Zero-point energy of CdBr₂ with the exact kinetic energy

In CdBr₂, let ρ₁ and ρ₂ be the vectors from the central Cd to the two Br atoms, in units of 2.423 Å, and θ the angle between them. Put uᵢ = 1/|ρᵢ|, zᵢ = 1 − uᵢ and d = cos θ + 1. With the commonest isotopes and the centre of mass removed, in cm⁻¹,

H = −0.03638(∇₁² + ∇₂²) − (0.1588∇₁ + 0.1588∇₂)² + V₁ + V₂ + 0.03638(u₁² + u₂²)(158000d − 38000d²) + W,
Vᵢ = 270000zᵢ² − 374000zᵢ³ + 20000000zᵢ⁶,
W = −1500z₁z₂.

The potential was fitted to B3LYP/def2-TZVPP gradients near equilibrium, except for the sixth powers, which were added to keep each Vᵢ above most of its quadratic term. The bend had its last coefficient reduced in size, to leave it one minimum. The rounded numbers define H. Bound the lowest of its levels E₀ ≤ E₁ ≤ … with zero angular momentum and no exchange symmetry imposed. All claims are about this model, not about experiment.

Bounds, including any figure marked "at least", are rounded outwards (lower ones down, upper ones up), and the coefficients of inequalities in the safe direction. Gaps and percentages come from the printed bounds.

Three steps lead to a solvable operator below H. The term with the sum of gradients is the central Cd atom's kinetic energy, which is nonnegative and is dropped. By Sturm's theorem Vᵢ ≥ 223000zᵢ². And completing squares, −1500z₁z₂ ≥ −750(z₁² + z₂²).

At zero angular momentum ψ depends only on the lengths ρᵢ and on c = cos θ, and on ρ₁ρ₂ψ each −∇ᵢ² acts as −∂²/∂ρᵢ² + uᵢ²L², with L² = −∂_c(1 − c²)∂_c. What is left therefore separates, since both bonds see the same angular operator L² + 158000d − 38000d². Its lowest levels λ are at least 561.39, 1683.22 and 2802.6, as found in Legendre polynomials with the potential among high degrees replaced by its minimum.

Each bond is then a Kratzer problem k(−∂²/∂ρ² + λu²) + Dz², with levels D(1 − g/n²) for g = D/k and n = v + ½ + √(g + λ + ¼), v = 0, 1, …. For Cd–Br, k = 0.03638 and D = 223000 − 750 = 222250, so g ≈ 6109130 and the lowest has n − √g ≈ 0.613613 and an energy of at least 110.31. Adding the two bonds' energies at the same λ, for quanta (v₁, v₂, angular), gives E₀ ≥ 220.62 from (0, 0, 0), E₁ ≥ 302.16 from (0, 0, 1), E₂ ≥ 383.5 from (0, 0, 2) and E₃ ≥ 400.21 from (0, 1, 0) (400 ms).

That bound on E₀ is 94.3 under the best upper bound below, or 30% of E₀. In the best trial state below (uncertified), the central atom's kinetic energy accounts for 62.7 of it, the lowered stretching curves for 21.6 and the cross terms for 0.4; the other 9.6 is gained by relaxing the state.

Temple's inequality needs a bound on E₁ above E₀ ≈ 315.0, and 302.16 is below it. Call the separable operator H₀. The levels of H₀ + t(H − H₀) rise with t, so a lower bound at one t holds at all larger t, and for H. If at some t a level's Ritz value is under the known bound on the next, Lehmann's method bounds that level and all lower ones from below. Starting from the separable state (0, 0, 2), with 520 functions (25 s):

t | known | Ritz value of the level beneath, at this t | new bounds
0.5 | E₂ ≥ 383.5 | 376.6 | E₁ ≥ 376.6

Now take ρ₁^2095.3 exp(−2094ρ₁) ρ₂^2095.3 exp(−2094ρ₂) (1 − cos θ)^364 times a polynomial in ρ₁, ρ₂ and cos θ. All integrals are rational multiples of its norm (3.3 s). The Ritz energy ε is an upper bound, and with E₁ ≥ 376.6 and the variance σ², Temple's lower bound is ε − σ²/(376.6 − ε), provided that the denominator is positive.

degree | functions | ε | σ² | Temple's bound | gap/E₀
0 | 1 | 320.6 | 2759 | 271.3 | 16%
2 | 10 | 315.2 | 142.6 | 312.7 | 0.79%
4 | 35 | 314.957 | 5.929 | 314.860 | 0.031%
6 | 84 | 314.9520 | 0.2319 | 314.9482 | 0.0012%
8 | 165 | 314.95186 | 0.008435 | 314.95171 | 4.8×10⁻⁵%
10 | 286 | 314.951849 | 0.0002772 | 314.951844 | 1.6×10⁻⁶%

So 314.951844 ≤ E₀ ≤ 314.951849 for CdBr₂. The harmonic frequencies of this H are 306.628, 197.943, 63.183 and 63.183, and half their sum, 315.4685, is too high by at least 0.51. The best state has ⟨zᵢ⟩ = 0.00107 and ⟨d⟩ = 0.0028, uncertified.

Gaps and ratios use the printed bounds unless stated. Intermediate decimals and uncertified values are each rounded from full precision, but the half sum and the gain from relaxing use the printed ones. The final lower bound is the row of degree 10.